Choosing moments to bound the energy of a C₁₁H₁₁ cation with one pentagon in the Pariser–Parr–Pople model

The neutral parent is C₁₁H₁₁, with the SMILES [CH2]C(=C)C1=C(C=C)C(=C)C=C1. Its 11 carbons, numbered in that order, have one π orbital each, and the 11 bonds are 1–2–3, 4–5–6–7, 8–9, 10–11, 2–4, 4–11, 5–8 and 8–10. The Hamiltonian is H = −t Σ hᵢⱼ + U Σ nᵢ↑nᵢ↓ + Σ Vᵢⱼ(nᵢ − 1)(nⱼ − 1), where hᵢⱼ = Σσ (c†ᵢσ cⱼσ + h.c.) hops along a bond. Here t = 2.4 eV and U = 11.26 eV. The geometry is idealized as flat, with bonds of 1.4 Å, regular rings, radial bonds from the rings and 120° angles in the chains; 1–2–4–5 and 4–5–6–7 are trans. The last sum has each pair of atoms once. At r Å apart, Vᵢⱼ is Ohno's form U/√(1 + (Ur/14.4)²) rounded to 0.01 eV, which at the shortest distances gives 7.59 eV at 1.40 Å, 5.54 eV at 2.265 Å and 5.25 eV at 2.425 Å.

E₀ is the lowest energy of this finite lattice model with 10 π electrons. Which of nine families of constraints raise a lower bound on it most cheaply?

Bounds are rounded outwards (lower ones down, upper ones up). Unless stated otherwise, gaps and percentages come from the printed numbers.

The Hückel levels are −5.674, −3.963, −3.085, −2.087, −0.976, 0, 0.520, 2.243, 3.221, 4.530 and 5.272 eV, so 10 free electrons close a shell below a gap of 0.976 eV, at a total of −31.57 eV. With the interaction, the best determinant found, with Sᶻ = 1, gives E₀ ≤ −23.086 eV, and a Lanczos vector of spin 1 over 213,444 determinants gives E₀ ≤ −24.278 eV. Their difference, 1.192 eV, serves as the correlation energy.

A ground state makes the matrix ⟨A†B⟩ positive semidefinite for A, B in any list of operators, and has ⟨A†(Σnᵢ − 10)⟩ = 0, so the least ⟨H⟩ under these conditions is a lower bound. The first list has 1, cᵢσ, nᵢ, nᵢ↑nᵢ↓, cᵢ↑cᵢ↓, the spins Sᵢ and their adjoints. Averaging over spin rotations leaves 407 unknown moments, and the bound is −32.426 eV. No state has the optimal moments found. They make atom 5 empty, single and double with probabilities p₀ = 0.019, p₁ = 0.981 and p₂ = 0.000, for which Cauchy–Schwarz limits √(⟨h₄₅⟩² + ⟨h₅₆⟩² + ⟨h₅₈⟩²) to √(8p₁)(√p₀ + √p₂) = 0.39, yet they have √(1.144² + 1.042² + 0.756²) = 1.72.

At atom 2 the equations of motion are
  [c₂↑, H] = −2.4c₁↑ − 2.4c₃↑ − 2.4c₄↑ + 11.26n₂↓c₂↑ + φc₂↑,
  [n₂↓c₂↑, H] = 11.26n₂↓c₂↑ + φn₂↓c₂↑ − 2.4(n₂↓c₁↑ − S⁻₂c₁↓ + c†₁↓c₂↑c₂↓) − 2.4(n₂↓c₃↑ − S⁻₂c₃↓ + c†₃↓c₂↑c₂↓) − 2.4(n₂↓c₄↑ − S⁻₂c₄↓ + c†₄↓c₂↑c₂↓),
where φ = 7.59(n₁ − 1) + 7.59(n₃ − 1) + 7.59(n₄ − 1) + 5.14(n₅ − 1) + … is the potential of the other atoms.
They suggest some of these nine candidates, each taken together with adjoints, spin-rotated images and i ↔ j:
- Hubbard operators: nᵢ↓cᵢ↑ on the 11 atoms
- bond hops: c†ᵢσ cⱼσ′ on the 11 bonds
- spin-dressed electrons: Sᶻᵢcⱼ↑ + S⁻ᵢcⱼ↓ on the 11 bonds
- charge-dressed electrons: nᵢcⱼ↑ on the 11 bonds
- pair-dressed holes: c†ⱼ↓cᵢ↑cᵢ↓ on the 11 bonds
- spin twists: Sᵢ×Sⱼ on the 11 bonds
- spin-dressed Hubbard operators: Sᶻᵢ(nⱼ↓ − ½)cⱼ↑ + S⁻ᵢ(nⱼ↑ − ½)cⱼ↓ on the 11 bonds
- two-site density matrices: ρ ⪰ 0 on the 11 bonds
- three-site density matrices: ρ ⪰ 0 on the 15 connected triples

Each round tries every candidate left. The table gives the share of the remaining gap that it closes, and in brackets the moments that it adds. Of those that close at least 2% and a third of the round's largest share, the best per added moment is kept. A row ends when its family is kept. We stop after six rounds. Figures for sets whose bounds aren't printed use unrounded values.

candidate | round 1 | round 2 | round 3 | round 4 | round 5 | round 6
Hubbard operators | 41% (165) | 31% (132)
bond hops | 62% (524) | 52% (502) | 42% (502)
spin-dressed electrons | 0% (436) | 23% (403) | 12% (601) | 23% (556)
charge-dressed electrons | 25% (436) | 14% (403) | 30% (601) | 16% (556) | 23% (891) | 19% (756)
pair-dressed holes | 28% (410) | 15% (388) | 3% (586) | 6% (556) | 15% (891) | 9% (756)
spin twists | 0% (55) | 4% (55) | 1% (55) | 3% (165) | 1% (135) | 0% (120)
spin-dressed Hubbard operators | 0% (496) | 10% (463) | 5% (601) | 3% (601) | 7% (861) | 7% (756)
two-site density matrices | 23% (33)
three-site density matrices | 49% (1098) | 33% (1065) | 25% (1020) | 22% (885) | 28% (765)

round | added | moments | largest block | seconds for the kept set | E₀ ≥ | gap/correlation energy
1 | two-site density matrices | 440 | 22 | 0.4 | −30.530 | 524%
2 | Hubbard operators | 572 | 22 | 0.4 | −28.597 | 362%
3 | bond hops | 1074 | 44 | 2.2 | −26.797 | 211%
4 | spin-dressed electrons | 1630 | 44 | 3.8 | −26.215 | 163%
5 | three-site density matrices | 2395 | 44 | 12 | −25.675 | 117%
6 | charge-dressed electrons | 3151 | 66 | 27 | −25.411 | 95%

The spin-dressed electrons work together with the two-site density matrices: they raise the bound by under 0.001 eV in round 1, but by 1.436 eV in round 2. Once the Hubbard operators are in, the gain from pair-dressed holes falls from 0.929 eV to 0.116 eV. Leaving one family out of the final set multiplies its gap by 1.00 (two-site density matrices), 1.21 (Hubbard operators), 1.83 (bond hops), 1.39 (spin-dressed electrons), 1.32 (three-site density matrices) and 1.23 (charge-dressed electrons).

Here are some uncertified moments of the optima found, beside the trial state's. Spin correlations are left out where the energy needn't fix them yet.

moment | round 1 | round 2 | round 6 | trial state
⟨n₁⟩ | 0.776 | 0.785 | 0.810 | 0.897
⟨n₂⟩ | 0.998 | 0.956 | 0.996 | 1.016
⟨n₃⟩ | 0.727 | 0.876 | 0.843 | 0.928
⟨n₄⟩ | 0.999 | 0.979 | 0.952 | 0.850
⟨n₅⟩ | 0.918 | 0.938 | 0.932 | 0.897
⟨n₆⟩ | 1.004 | 0.974 | 0.981 | 0.962
⟨n₇⟩ | 0.915 | 0.844 | 0.844 | 0.807
⟨n₁↑n₁↓⟩ | 0.013 | 0.042 | 0.049 | 0.065
⟨n₂↑n₂↓⟩ | 0.114 | 0.202 | 0.216 | 0.221
⟨n₃↑n₃↓⟩ | 0.014 | 0.052 | 0.057 | 0.074
⟨n₄↑n₄↓⟩ | 0.048 | 0.195 | 0.183 | 0.148
⟨n₅↑n₅↓⟩ | 0.025 | 0.170 | 0.167 | 0.163
⟨n₆↑n₆↓⟩ | 0.113 | 0.200 | 0.189 | 0.188
⟨n₇↑n₇↓⟩ | 0.055 | 0.064 | 0.079 | 0.070
⟨h₁₂⟩ | 1.250 | 1.251 | 1.173 | 1.172
⟨h₂₃⟩ | 1.260 | 1.238 | 1.153 | 1.147
⟨h₂₄⟩ | 0.868 | 0.834 | 0.925 | 0.844
⟨h₄₅⟩ | 1.052 | 1.053 | 0.995 | 0.913
⟨h₄,₁₁⟩ | 1.126 | 1.108 | 1.033 | 1.050
⟨h₅₆⟩ | 1.196 | 1.104 | 1.036 | 1.063
⟨h₅₈⟩ | 0.786 | 0.783 | 0.836 | 0.745
⟨S₁·S₂⟩ | – | – | −0.195 | −0.218
⟨S₂·S₃⟩ | – | – | −0.192 | −0.213
⟨S₂·S₄⟩ | – | – | −0.102 | −0.090
⟨S₄·S₅⟩ | – | – | −0.136 | −0.078
⟨S₄·S₁₁⟩ | – | – | −0.171 | −0.136
⟨S₅·S₆⟩ | – | – | −0.153 | −0.145

With the multipliers checked in interval arithmetic, the families kept give −25.411 ≤ E₀ ≤ −24.278 eV. For the plain Hubbard model on the same graph, in units of t, here is the bracket with the first list and Hubbard operators, and the share of it that one more family closes.

model | Hubbard, U = 1t | Hubbard, U = 2t | Hubbard, U = 4t
E₀ ≤ | −10.978 | −9.299 | −7.184
E₀ ≥ | −11.262 | −10.056 | −8.475
bond hops | 7% | 5% | 5%
spin-dressed electrons | 63% | 52% | 51%
charge-dressed electrons | 21% | 14% | 13%
pair-dressed holes | 13% | 6% | 4%
spin twists | 0% | 0% | 0%
spin-dressed Hubbard operators | 9% | 7% | 8%
two-site density matrices | 8% | 3% | 7%
three-site density matrices | 38% | 36% | 41%